Building Bazley's bound for ¹A₁, ³A₁ and ³B₂ in LiH₂³⁺ (isosceles triangle with apex angle 90°, R = 0.8 bohr)

Two electrons move in the continuum around fixed nuclei: H(1) and H(2) are each a distance R from Li, at an angle of 90°, where R = 0.8. In atomic units Ĥ = h₁ + h₂ + 1/r₁₂, with h = −∇²/2 − 1/r_H(1) − 3/r_Li − 1/r_H(2). Energies omit the nuclear repulsion, 2·3/0.8 + 1/1.131 ≈ 8.384. The point group is C2v, with H(1) at (0, 0.57, −0.34), Li at (0, 0, 0.23) and H(2) at (0, −0.57, −0.34). In each of the sectors ¹A₁ (totally symmetric), ³A₁ and ³B₂ (transforming like y), the levels are E₀ ≤ E₁ ≤ …, with each multiplet counted once. Which configurations carry the lower bound on E₀?

Bounds are rounded outwards (lower ones down, upper ones up). Gaps and percentages come from the printed numbers.

The states of h below −1.02 are counted by the eigenvalues above 1 of its Birman–Schwinger kernel. Expanding that in 1518 Sturmians, with a bound on the rest, shows that eigenvalue number 15 is at most 0.891, so there are only 14: 7×a₁ + 3×b₂ + 3×b₁ + a₂. Gaussian orbitals |i⟩ approximate those, and 6×a₁ + 3×b₂ + 3×b₁ + a₂ more, marked °, allow for correlation. Bounds on their residuals prove h ≥ Σ eᵢ|i⟩⟨i| − 1.02(1 − P), where P projects on all 27. These are the main ones used below, with their radius about the centre of charge, their mean inverse distance from each kind of centre (which shows where they sit) and their e:

orbital | √⟨r²⟩ | ⟨1/r_H(1)⟩ | ⟨1/r_Li⟩ | e
1a₁ | 0.574 | 1.31 | 3.02 | −7.028
2a₁ | 1.14 | 1.19 | 1.24 | −3.132
1b₂ | 1.16 | 1.23 | 1.08 | −3.086
3a₁ | 1.7 | 0.65 | 0.94 | −2.303
4a₁ | 2.3 | 0.61 | 0.57 | −1.447
2b₂ | 2.2 | 0.61 | 0.59 | −1.446
5a₁ | 2.6 | 0.52 | 0.54 | −1.359
3b₂ | 2.8 | 0.52 | 0.50 | −1.348
7a₁ | 3.5 | 0.36 | 0.46 | −1.129
8a₁° | 2.5 | 0.89 | 0.80 | −0.543
4b₂° | 2.4 | 0.81 | 0.76 | −0.516
9a₁° | 2.3 | 0.71 | 0.82 | −0.430
5b₂° | 1.7 | 1.49 | 1.02 | −0.352
11a₁° | 2.0 | 1.05 | 1.00 | −0.213
12a₁° | 0.96 | 1.44 | 1.94 | 2.173
6b₂° | 1.0 | 1.33 | 1.98 | 2.538
13a₁° | 0.91 | 1.24 | 4.70 | 4.048

Without repulsion a configuration has its bare energy, the sum of its e. A state with an electron outside P is only known to lie above −7.028 − 1.02 = −8.048, a ceiling on every bound from these orbitals. Bazley's projection restores part of the repulsion: by Cauchy–Schwarz, 1/r₁₂ is at least the operator that is (Q r₁₂ Q)⁻¹ on a set Q of configurations and 0 elsewhere, so that replacement lowers every level. A bound is set either by an eigenvalue of the matrix inside Q or by something left outside. Q starts from the lowest configuration. Each later step adds the lowest one outside if that holds the bound down, and otherwise the one that gains most at that step. The first few give a certificate: with their bare energies D on a diagonal and a rounded matrix M ≥ Q r₁₂ Q, completing squares in D + M⁻¹ − x leaves as many negative ones as there are eigenvalues below x. That is done with the exact M⁻¹ and shown rounded, without terms under 0.0005, and rounding M and x can leave it a little below the table's row for the same configurations. The conclusions use each table's last row, and not these short certificates.

¹A₁ has 13·14/2 (a₁⊗a₁) + 6·7/2 (b₂⊗b₂) + 6·7/2 (b₁⊗b₁) + 2·3/2 (a₂⊗a₂) = 136 configurations. From above, 256 correlated Gaussians give −12.2795, which leaves 1.7765 to recover from bare (1a₁)².

added to Q | its bare energy | bound set by | E₀ ≥ | recovered
(1a₁)² | −7.028 − 7.028 = −14.056 | Q's matrix | −12.641 | 79.7%
1a₁ 3a₁ | −7.028 − 2.303 = −9.331 | Q's matrix | −12.604 | 81.7%
1a₁ 13a₁° | −7.028 + 4.048 = −2.980 | Q's matrix | −12.584 | 82.9%
1a₁ 2a₁ | −7.028 − 3.132 = −10.160 | Q's matrix | −12.561 | 84.2%
1a₁ 7a₁ | −7.028 − 1.129 = −8.157 | Q's matrix | −12.550 | 84.8%
1a₁ 11a₁° | −7.028 − 0.213 = −7.241 | Q's matrix | −12.534 | 85.7%
1a₁ 8a₁° | −7.028 − 0.543 = −7.571 | Q's matrix | −12.521 | 86.4%
all 136 |  | Q's matrix | −12.375 | 94.6%

For the first three, with x = −12.586:

rows of M | rows of M⁻¹, to four decimals | diagonal of D + M⁻¹ − x
0.707  −0.185  −0.084 | 1.4826  0.1820  0.1726 | 0.0126
−0.185  1.603  −0.101 | 0.1820  0.6510  0.0979 | 3.9060
−0.084  −0.101  0.828 | 0.1726  0.0979  1.2372 | 10.8432

The quadratic form is about 10.843(v₃ + 0.016v₁ + 0.009v₂)² + 3.905(v₂ + 0.046v₁)² + 0.0015v₁². Outside Q nothing is below 1a₁ 2a₁ at −10.160, so E₀ ≥ −12.586, against the table's −12.584.

³A₁ has 13·12/2 (a₁⊗a₁) + 6·5/2 (b₂⊗b₂) + 6·5/2 (b₁⊗b₁) + 2·1/2 (a₂⊗a₂) = 109 configurations. From above, 256 correlated Gaussians give −9.2891, which leaves 0.8709 to recover from bare 1a₁ 2a₁.

added to Q | its bare energy | bound set by | E₀ ≥ | recovered
1a₁ 2a₁ | −7.028 − 3.132 = −10.160 | Q's matrix | −9.385 | 89.0%
1a₁ 5a₁ | −7.028 − 1.359 = −8.387 | Q's matrix | −9.375 | 90.1%
1a₁ 8a₁° | −7.028 − 0.543 = −7.571 | Q's matrix | −9.365 | 91.3%
1a₁ 4a₁ | −7.028 − 1.447 = −8.475 | Q's matrix | −9.356 | 92.3%
2a₁ 3a₁ | −3.132 − 2.303 = −5.435 | Q's matrix | −9.348 | 93.2%
1a₁ 13a₁° | −7.028 + 4.048 = −2.980 | Q's matrix | −9.343 | 93.8%
2a₁ 12a₁° | −3.132 + 2.173 = −0.959 | Q's matrix | −9.339 | 94.3%
all 109 |  | Q's matrix | −9.300 | 98.7%

For the first three, with x = −9.366:

rows of M | rows of M⁻¹, to four decimals | diagonal of D + M⁻¹ − x
1.290  −0.238  −0.173 | 0.8039  0.0937  0.0851 | 0.0099
−0.238  2.517  −0.522 | 0.0937  0.4287  0.1087 | 1.4077
−0.173  −0.522  2.208 | 0.0851  0.1087  0.4853 | 2.2803

The quadratic form is about 2.280(v₃ + 0.037v₁ + 0.048v₂)² + 1.403(v₂ + 0.064v₁)² + 0.0010v₁². Outside Q nothing is below 1a₁ 3a₁ at −9.331, so E₀ ≥ −9.366, against the table's −9.365.

³B₂ has 13·6 (a₁⊗b₂) + 6·2 (b₁⊗a₂) = 90 configurations. From above, 256 correlated Gaussians give −9.2340, which leaves 0.8800 to recover from bare 1a₁ 1b₂.

added to Q | its bare energy | bound set by | E₀ ≥ | recovered
1a₁ 1b₂ | −7.028 − 3.086 = −10.114 | Q's matrix | −9.333 | 88.8%
1a₁ 3b₂ | −7.028 − 1.348 = −8.376 | Q's matrix | −9.319 | 90.3%
1a₁ 4b₂° | −7.028 − 0.516 = −7.544 | Q's matrix | −9.306 | 91.8%
1b₂ 3a₁ | −3.086 − 2.303 = −5.389 | Q's matrix | −9.297 | 92.8%
1a₁ 6b₂° | −7.028 + 2.538 = −4.490 | Q's matrix | −9.290 | 93.6%
1a₁ 5b₂° | −7.028 − 0.352 = −7.380 | Q's matrix | −9.287 | 94.0%
1b₂ 9a₁° | −3.086 − 0.430 = −3.516 | Q's matrix | −9.285 | 94.2%
all 90 |  | Q's matrix | −9.244 | 98.9%

For the first three, with x = −9.307:

rows of M | rows of M⁻¹, to four decimals | diagonal of D + M⁻¹ − x
1.281  −0.298  −0.166 | 0.8221  0.1199  0.1048 | 0.0151
−0.298  2.683  −0.732 | 0.1199  0.4286  0.1559 | 1.3596
−0.166  −0.732  2.140 | 0.1048  0.1559  0.5287 | 2.2917

The quadratic form is about 2.292(v₃ + 0.046v₁ + 0.068v₂)² + 1.349(v₂ + 0.084v₁)² + 0.0009v₁². Outside Q nothing is below 1a₁ 2b₂ at −8.474, so E₀ ≥ −9.307, against the table's −9.306.

Taking out of the full Q every configuration with an orbital of one symmetry lowers the bounds by:

orbitals | ¹A₁ | ³A₁ | ³B₂
a₁ | 1.681 (to bare (1a₁)²) | 0.860 (to bare 1a₁ 2a₁) | 0.870 (to bare 1a₁ 1b₂)
b₂ | 0.032 | 0.007 | 0.870 (to bare 1a₁ 1b₂)
b₁ | 0.029 | 0.004 | 0.005
a₂ | under 0.001 | under 0.001 | 0.005

The full bounds took 21 s. In the vector that attains each (uncertified), the slack comes from the projected repulsion and from replacing h by e. Those two parts reach from the unrounded bound up to that vector's own true energy, and so need not add up to the gap to the Gaussians' upper bound. That gap is also given relative to the ionization energy (the ion's ground energy, from a separate trial function, less this level's upper bound: −7.027 + 12.279 = 5.252 for ¹A₁, −7.027 + 9.289 = 2.262 for ³A₁, −7.027 + 9.234 = 2.207 for ³B₂).

sector | leading weights | true − projected repulsion | ⟨h₁ + h₂⟩ − bare | gap
¹A₁ | (1a₁)² 0.984, 1a₁ 3a₁ 0.0056, 1a₁ 2a₁ 0.0048 | 1.6974 − 1.5960 = 0.1014 | 0.0041 | 0.0955 (1.8%)
³A₁ | 1a₁ 2a₁ 0.980, 1a₁ 5a₁ 0.0061, 1a₁ 4a₁ 0.0046 | 0.8312 − 0.8223 = 0.0089 | 0.0044 | 0.0109 (0.48%)
³B₂ | 1a₁ 1b₂ 0.984, 1a₁ 3b₂ 0.010, 1a₁ 4b₂° 0.0023 | 0.8420 − 0.8337 = 0.0083 | 0.0049 | 0.0100 (0.45%)